A lower bound worked in full for BeNC with Be–N–C at 120°, (3e, 4o)

The model geometry is linear, with these bond lengths in Å: Be–N 1.55; C–N 1.18. From there the angle Be–N–C is set to 120°. H is the Coulomb Hamiltonian of 3 electrons in the 4 natural orbitals of a ²A′ CASSCF/cc-pVDZ solution, with 7 inner orbitals (7 a′) kept full.

Orbitals (Cs labels; main atomic weights; outer means beyond the valence shells):
1 (a″): π(C–N); N 2p 64%, C 2p 33%
2 (a′): on Be; Be 2s 73%, Be 2p 23%
3 (a″): π*(C–N); C 2p 63%, N 2p 35%
4 (a″): partly outer

With E_pq = Σ_σ a†_pσ a_qσ, and leaving out the constant energy of the nuclei and inner orbitals, H = Σ h_pq E_pq + ½ Σ (pq|rs)(E_pq E_rs − δ_qr E_ps). The integrals below, rounded to whole millihartrees (mEh), define this finite model, whose lower bounds say nothing about the continuum. Those not related to them by permutation symmetry are zero.
h₁₁ = −1245, h₂₂ = −760, h₃₃ = −766, h₄₄ = −361, h₁₃ = 105, h₁₄ = −85, h₃₄ = −58
(11|11) = 528, (22|22) = 411, (33|33) = 562, (44|44) = 419, (11|22) = 209, (11|33) = 521, (11|44) = 447, (22|33) = 194, (22|44) = 238, (33|44) = 429
(12|12) = 1, (13|13) = 146, (14|14) = 81, (23|23) = 1, (24|24) = 8, (34|34) = 42
(11|13) = −73, (11|14) = 106, (11|34) = −22, (12|24) = −3, (13|14) = −13, (13|22) = −26, (13|33) = −33, (13|34) = 57, (13|44) = −70, (14|22) = −15, (14|33) = 118, (14|34) = −18, (14|44) = 63, (22|34) = 1, (23|24) = −1, (33|34) = −9, (34|44) = −15

Enclose its lowest doublet energy E by a trial state and a certificate short enough to check.

Energy bounds are rounded outwards (lower ones down, upper ones up), and floors on eigenvalues and the certificate's constant are rounded down. Gaps come from the printed energies.

The determinant Φ with occupations |2100⟩ has E₀ = 2h₁₁ + h₂₂ + (11|11) + 2(11|22) − (12|12) = −2305. These orthogonal functions have its spin:
E₃₁²Φ/2, with coupling to Φ (13|13) = 146, lies −2h₁₁ + 2h₃₃ − (11|11) + (33|33) − 2(11|22) + 2(22|33) + (12|12) − (23|23) = 962 above it
E₄₁²Φ/2, with coupling to Φ (14|14) = 81, lies −2h₁₁ + 2h₄₄ − (11|11) + (44|44) − 2(11|22) + 2(22|44) + (12|12) − (24|24) = 1710 above it
On Φ and these, H − E₀ has the lower triangle [0; 146, 962; 81, 42, 1710]. The coefficients 1, −0.15, −0.04 give E ≤ −2305 − 25.395/1.0241 ≤ −2329.79. Full CI, which is numerically exact, gives E ≤ −2329.847, so the correlation energy E₀ − E is 24.847 mEh.

On 3 electrons, H is a sum over pairs of K = (h + h′)/2 + v, where h and h′ act on the pair's two electrons and v is their repulsion. A doublet has on average 1.5 singlet and 1.5 triplet pairs. Each costs at least K's lowest eigenvalue for its spin (the D condition). The normalized pair 11 has 2×(−1245)/2 + 528 = −717.0, and 12 has (−1245 − 760)/2 + 209 ± 1. Here are K's blocks, as rounded lower triangles, each with a floor on its eigenvalues that was proved by exact elimination.
Singlet 11, 13, 14, 22, 33, 34, 44: [−717.0; −29.0, −338.5; 89.8, −64.0, −275.0; 1.0, 0, −4.2, −349.0; 146.0, 27.6, 80.6, 1.0, −204.0; −18.4, 132.5, −35.5, −1.4, −53.7, −92.5; 81.0, −25.5, 29.0, 8.0, 42.0, −62.2, 58.0] ≥ −771.5
Singlet 12, 23, 24: [−792.5; 26.5, −568.0; −60.5, −29.0, −314.5] ≥ −802.3
Triplet 12, 23, 24: [−794.5; −26.5, −570.0; 54.5, −27.0, −330.5] ≥ −803.2
Triplet 13, 14, 34: [−630.5; −38.0, −437.0; −18.5, 0.5, −176.5] ≥ −638.5
So E ≥ −1.5×802.3 − 1.5×803.2 ≥ −2408.3, a gap of 316% of the correlation energy.

Holes give the Q condition. The full shell has the Fock elements F₁₁ = −1245 + 528 + 2×209 − 1 + 2×521 − 146 + 2×447 − 81 = 1409, F₂₂ = −760 + 411 + 2×209 − 1 + 2×194 − 1 + 2×238 − 8 = 923, F₃₃ = −766 + 562 + 2×521 − 146 + 2×194 − 1 + 2×429 − 42 = 1895, F₄₄ = −361 + 419 + 2×447 − 81 + 2×238 − 8 + 2×429 − 42 = 2155, F₁₃ = −175, F₁₄ = 236 and F₃₄ = −110, and the energy tr(h + F) = 3250. Its 5 holes have −F for h and the same repulsion, and form 4 singlet and 6 triplet pairs.
Singlet 11, 13, 14, 22, 33, 34, 44: [−176.5; −41.4, −159.0; 66.5, −7.5, −363.0; 1.0, 0, −4.2, −50.5; 146.0, 15.2, 80.6, 1.0, −385.5; −18.4, 116.0, −44.3, −1.4, 26.2, −541.5; 81.0, −25.5, 5.7, 8.0, 42.0, 17.7, −658.5] ≥ −678.7
Singlet 12, 23, 24: [−373.0; 17.8, −509.5; −77.0, 27.5, −523.5] ≥ −572.5
Triplet 12, 23, 24: [−375.0; −17.8, −511.5; 71.0, 29.5, −539.5] ≥ −582.2
Triplet 13, 14, 34: [−451.0; 18.5, −525.0; −2.0, −8.3, −625.5] ≥ −626.2
So E ≥ 3250 − 4×678.7 − 6×626.2 = −3222.0, a gap of 3591%.

Subtracting squares first does better. Let γ_pq = ⟨E_pq⟩ and Γ_pq,rs = Σ_στ ⟨a†_pσ a†_qτ a_sτ a_rσ⟩ = Γ_qp,sr = Γ_rs,pq in a real state, so that ⟨H⟩ = Σ h_pq γ_pq + ½ Σ (pr|qs) Γ_pq,rs. ‖B‖² is ⟨B†B⟩ summed over any spin components, P†_pq = a†_p↑a†_q↓ + a†_q↑a†_p↓ (one term if p = q), and σ_pq = a†_p σ a_q with Pauli's matrices.
s₁ = ‖P†₁₁ − 0.45P†₁₃ + 0.15P†₃₃ + 0.05P†₄₄‖² = 1.43 − 1.2025γ₁₁ − 0.225γ₃₃ − 0.0025γ₄₄ + 1.035γ₁₃ + 0.5Γ₁₁,₁₁ + 0.2025Γ₁₃,₁₃ + 0.2025Γ₁₃,₃₁ + 0.01125Γ₃₃,₃₃ + 0.00125Γ₄₄,₄₄ − 0.9Γ₁₁,₁₃ + 0.15Γ₁₁,₃₃ + 0.05Γ₁₁,₄₄ − 0.135Γ₁₃,₃₃ − 0.045Γ₁₃,₄₄ + 0.0075Γ₃₃,₄₄
s₂ = ‖E₁₄ − 0.31E₂₂ + 0.05E₄₁ + 0.31‖² = 0.0961 + 0.0025γ₁₁ − 0.0961γ₂₂ + γ₄₄ + 0.651γ₁₄ + 1.0025Γ₁₄,₄₁ + 0.0961Γ₂₂,₂₂ + 0.1Γ₁₁,₄₄ − 0.651Γ₁₂,₄₂
s₃ = ‖σ₃₃ − 0.19σ₃₄‖² = 3γ₃₃ + 0.1083γ₄₄ − 1.14γ₃₄ − 3Γ₃₃,₃₃ − 0.0722Γ₃₄,₃₄ − 0.0361Γ₃₄,₄₃ + 1.14Γ₃₃,₃₄
s₄ = ‖σ₁₄ − 0.05σ₄₁ + 0.01σ₂₂‖² = 0.0075γ₁₁ + 0.0003γ₂₂ + 3γ₄₄ − 2.005Γ₁₄,₁₄ − 1.0025Γ₁₄,₄₁ − 0.0003Γ₂₂,₂₂ + 0.3Γ₁₁,₄₄ − 0.038Γ₁₂,₂₄ − 0.019Γ₁₂,₄₂
s₅ = ‖P†₁₃ + 0.44P†₁₁ + 0.05P†₃₃ + 0.02P†₄₄‖² = 2.1965 − 1.1936γ₁₁ − 1.0025γ₃₃ − 0.0004γ₄₄ − 0.98γ₁₃ + 0.0968Γ₁₁,₁₁ + Γ₁₃,₁₃ + Γ₁₃,₃₁ + 0.00125Γ₃₃,₃₃ + 0.0002Γ₄₄,₄₄ + 0.88Γ₁₁,₁₃ + 0.022Γ₁₁,₃₃ + 0.0088Γ₁₁,₄₄ + 0.1Γ₁₃,₃₃ + 0.04Γ₁₃,₄₄ + 0.001Γ₃₃,₄₄

In ⟨H⟩ − 140.3s₁ − 341.2s₂ − 101.8s₃ − 101.5s₄ − 40s₅, these coefficients change:
constant: −1.43×140.3 − 0.0961×341.2 − 2.1965×40 ≥ −321.28
γ₁₁: −1245 + 1.2025×140.3 − 0.0025×341.2 − 0.0075×101.5 + 1.1936×40 ≈ −1030.16
γ₂₂: −760 + 0.0961×341.2 − 0.0003×101.5 ≈ −727.24
γ₃₃: −766 + 0.225×140.3 − 3×101.8 + 1.0025×40 ≈ −999.73
γ₄₄: −361 + 0.0025×140.3 − 341.2 − 0.1083×101.8 − 3×101.5 + 0.0004×40 ≈ −1017.36
γ₁₃: 210 − 1.035×140.3 + 0.98×40 ≈ 103.99
γ₁₄: −170 − 0.651×341.2 ≈ −392.12
γ₃₄: −116 + 1.14×101.8 ≈ 0.05
Γ₁₁,₁₁: 264 − 0.5×140.3 − 0.0968×40 ≈ 189.98
Γ₁₃,₁₃: 521 − 0.2025×140.3 − 40 ≈ 452.59
Γ₁₃,₃₁: 146 − 0.2025×140.3 − 40 ≈ 77.59
Γ₁₄,₁₄: 447 + 2.005×101.5 ≈ 650.51
Γ₁₄,₄₁: 81 − 1.0025×341.2 + 1.0025×101.5 ≈ −159.3
Γ₂₂,₂₂: 205.5 − 0.0961×341.2 + 0.0003×101.5 ≈ 172.74
Γ₃₃,₃₃: 281 − 0.01125×140.3 + 3×101.8 − 0.00125×40 ≈ 584.77
Γ₃₄,₃₄: 429 + 0.0722×101.8 ≈ 436.35
Γ₃₄,₄₃: 42 + 0.0361×101.8 ≈ 45.67
Γ₄₄,₄₄: 209.5 − 0.00125×140.3 − 0.0002×40 ≈ 209.32
Γ₁₁,₁₃: −146 + 0.9×140.3 − 0.88×40 = −54.93
Γ₁₁,₃₃: 146 − 0.15×140.3 − 0.022×40 ≈ 124.08
Γ₁₁,₄₄: 81 − 0.05×140.3 − 0.1×341.2 − 0.3×101.5 − 0.0088×40 ≈ 9.06
Γ₁₂,₂₄: −6 + 0.038×101.5 ≈ −2.14
Γ₁₂,₄₂: −30 + 0.651×341.2 + 0.019×101.5 ≈ 194.05
Γ₁₃,₃₃: −66 + 0.135×140.3 − 0.1×40 ≈ −51.06
Γ₁₃,₄₄: −36 + 0.045×140.3 − 0.04×40 ≈ −31.29
Γ₃₃,₃₄: −18 − 1.14×101.8 ≈ −134.05
Γ₃₃,₄₄: 42 − 0.0075×140.3 − 0.001×40 ≈ 40.91
Sharing each, unrounded, among its equal moments gives new integrals, and a new K.
Singlet 11, 13, 14, 22, 33, 34, 44: [−650.20; −2.08, −484.77; 11.27, −34.99, −532.55; 1.00, 0, −4.24, −381.76; 124.08, 0.66, 80.61, 1.00, 169.81; −18.38, 76.97, −62.00, −1.41, −94.77, −526.52; 9.06, −22.12, −49.54, 8.00, 40.91, −21.19, −598.72] ≥ −668.81
Singlet 12, 23, 24: [−668.70; 0.00, −668.49; −2.08, 0.01, −626.30] ≥ −668.81
Triplet 12, 23, 24: [−670.70; 0.00, −670.49; −0.07, 2.01, −642.30] ≥ −670.71
Triplet 13, 14, 34: [−639.95; −8.99, −213.95; 37.03, −26.00, −617.87] ≥ −667.71
So E ≥ −321.28 − 1.5×668.81 − 1.5×670.71 = −2330.56, a gap of 2.9%, and with the short trial state −2330.56 ≤ E ≤ −2329.79.

What each square buys, with the weights optimized afresh each time:
square | E ≥ with those up to it | E ≥ with all but it
s₁ | −2368.4 | −2374.9
s₂ | −2346.8 | −2362.3
s₃ | −2339.2 | −2337.5
s₄ | −2332.4 | −2338.8
s₅ | −2330.6 | −2332.4

A semidefinite program over all squares of aa, a†a† and a†a (DQG) certifies −2329.881 (a gap of 0.14%, in 0.03 s). Adding T1 and T2′, the sums of two squares of cubic operators whose three-electron terms cancel, gives −2329.848 (exact but for rounding).